A wire network of eight cells at flux 2/5 per square

· · 1 ·
2 3 4 4
5 6 7 ·
· 8 · ·

Equal digits mark the unit squares of one cell, and thin wires follow the cells' outlines. With f = 2/5 flux quanta per square, bound the lowest eigenvalue λ of (−i d/ds − a)², where a is the vector potential along a wire and junctions are Kirchhoff. In a superconductor, λ sets the Little–Parks shift of Tc.

Bounds are rounded outwards (lower ones down, upper ones up). Percentages come from the printed bounds.

From the picture's lower left corner, the junctions are at A(1, 3), B(2, 3), C(3, 3), D(0, 2), E(1, 2), F(2, 2), G(3, 2), H(1, 1), I(2, 1). A ring of length P whose flux is δ from an integer costs at least (2πδ/P)². Share out each wire's kinetic energy among rings:

cells enclosed | wires | P | flux | level | share | share×level ≥
1 | BC BC′ | 4 | 2/5 | π²/25 | 1/4 | 0.0986
2 | AD AE DE | 4 | 2/5 | π²/25 | 1/4 | 0.0986
3 | AB AE BF EF | 4 | 2/5 | π²/25 | 1/4 | 0.0986
5 | DE DH EH | 4 | 2/5 | π²/25 | 1/4 | 0.0986
7 | FG FI GI | 4 | 2/5 | π²/25 | 1/4 | 0.0986
8 | HI HI′ | 4 | 2/5 | π²/25 | 1/4 | 0.0986
1, 4, 7 | BC′ BF CG FI GI | 10 | 8/5 | 4π²/625 | 1/2 | 0.0315
2, 3, 4 | AB AD BC CG DE EF FG | 10 | 8/5 | 4π²/625 | 1/2 | 0.0315

No wire's shares may exceed 1 in all, and each wire collects share×level from every ring through it. The phase θ is for later.

wire | cells beside it | ℓ | θ = 2πf∫x dy | share used | cost per probability
AB | 3 | 1 | 0 | 3/4 | 0.0986 + 0.0315 = 0.1301
AD | 2 | 2 | 0 | 3/4 | 0.0986 + 0.0315 = 0.1301
AE | 2, 3 | 1 | −4π/5 | 1/2 | 0.0986 + 0.0986 = 0.1972
BC | 1, 4 | 1 | 0 | 3/4 | 0.0986 + 0.0315 = 0.1301
BC′ | 1 | 3 | −4π/5 | 3/4 | 0.0986 + 0.0315 = 0.1301
BF | 3, 4 | 1 | −8π/5 | 3/4 | 0.0986 + 0.0315 = 0.1301
CG | 4 | 3 | −16π/5 | 1 | 0.0315 + 0.0315 = 0.0630
DE | 2, 5 | 1 | 0 | 1 | 0.0986 + 0.0986 + 0.0315 = 0.2287
DH | 5 | 2 | 0 | 1/4 | 0.0986
EF | 3, 6 | 1 | 0 | 3/4 | 0.0986 + 0.0315 = 0.1301
EH | 5, 6 | 1 | −4π/5 | 1/4 | 0.0986
FG | 4, 7 | 1 | 0 | 3/4 | 0.0986 + 0.0315 = 0.1301
FI | 6, 7 | 1 | −8π/5 | 3/4 | 0.0986 + 0.0315 = 0.1301
GI | 7 | 2 | −12π/5 | 3/4 | 0.0986 + 0.0315 = 0.1301
HI | 6, 8 | 1 | 0 | 1/4 | 0.0986
HI′ | 8 | 3 | 4π/5 | 1/4 | 0.0986

The cheapest wire bounds the whole, so λ ≥ 0.0630, set by CG. From above, London's trial state has constant modulus. If its phase winds (0, 1, 0, 1, 0, 1, 0, 0) times around the cells, its loop currents 2πj obey Kirchhoff's equations, with lengths as resistances and winding − flux as the source:

4j₁ − j₄ = −2/5
4j₂ − j₃ − j₅ = 1 − 2/5
−j₂ + 4j₃ − j₄ − j₆ = −2/5
−j₁ − j₃ + 6j₄ − j₇ = 1 − 4/5
−j₂ + 4j₅ − j₆ = −2/5
−j₃ − j₅ + 4j₆ − j₇ − j₈ = 1 − 2/5
−j₄ − j₆ + 4j₇ = −2/5
−j₆ + 4j₈ = −2/5

Thus j ≈ (−0.10119, 0.12637, −0.04786, −0.00475, −0.04667, 0.08694, −0.07945, −0.07827), and Σj×(right side) ≈ 0.2684. Times 4π², over the total length 25, this gives λ ≤ 0.4239. The windings (0, 0, 0, 1, 0, 1, 0, 0) give the next-lowest value, 0.4899.

Solving on each wire gives an exact count. The levels below k² number Σ⌊kℓ/π⌋ plus the negative pivots of the Hermitian matrix with diagonal Σ cot kℓ and off-diagonals −Σexp(iθ)/sin kℓ.

Here every kℓ is below π, so only the pivots count.

k | pivots, A to I | count
0.5318 | 3.96, 4.09, 1.24, 2.37, 4.64, 5.01, 0.307, 2.62, 0.0084 | 0
0.5319 | 3.95, 4.09, 1.23, 2.37, 4.63, 5.01, 0.305, 2.61, −0.014 | 1

The count gives 0.28281 ≤ λ ≤ 0.28292. The rings reach 22% of that upper bound, and London's exceeds it by 50%.

The three methods at this and other fields:

flux f | rings' bound, best shares | λ | London's bound | windings
1/16 | 0.0221 | 0.0344 to 0.0345 | 0.0348 | (0, 0, 0, 0, 0, 0, 0, 0)
1/8 | 0.0686 | 0.132 to 0.133 | 0.140 | (0, 0, 0, 0, 0, 0, 0, 0)
3/16 | 0.0947 | 0.212 to 0.213 | 0.245 | (0, 0, 0, 1, 0, 0, 0, 0)
1/4 | 0.123 | 0.236 to 0.237 | 0.336 | (0, 0, 0, 1, 0, 1, 0, 0)
3/8 | 0.0986 | 0.272 to 0.273 | 0.418 | (0, 1, 0, 1, 0, 1, 0, 0)
2/5 | 0.0631 | 0.28281 to 0.28292 | 0.424 | (0, 1, 0, 1, 0, 1, 0, 0)
1/2 | 0.154 | 0.314 to 0.315 | 0.526 | (0, 0, 1, 1, 1, 0, 1, 1)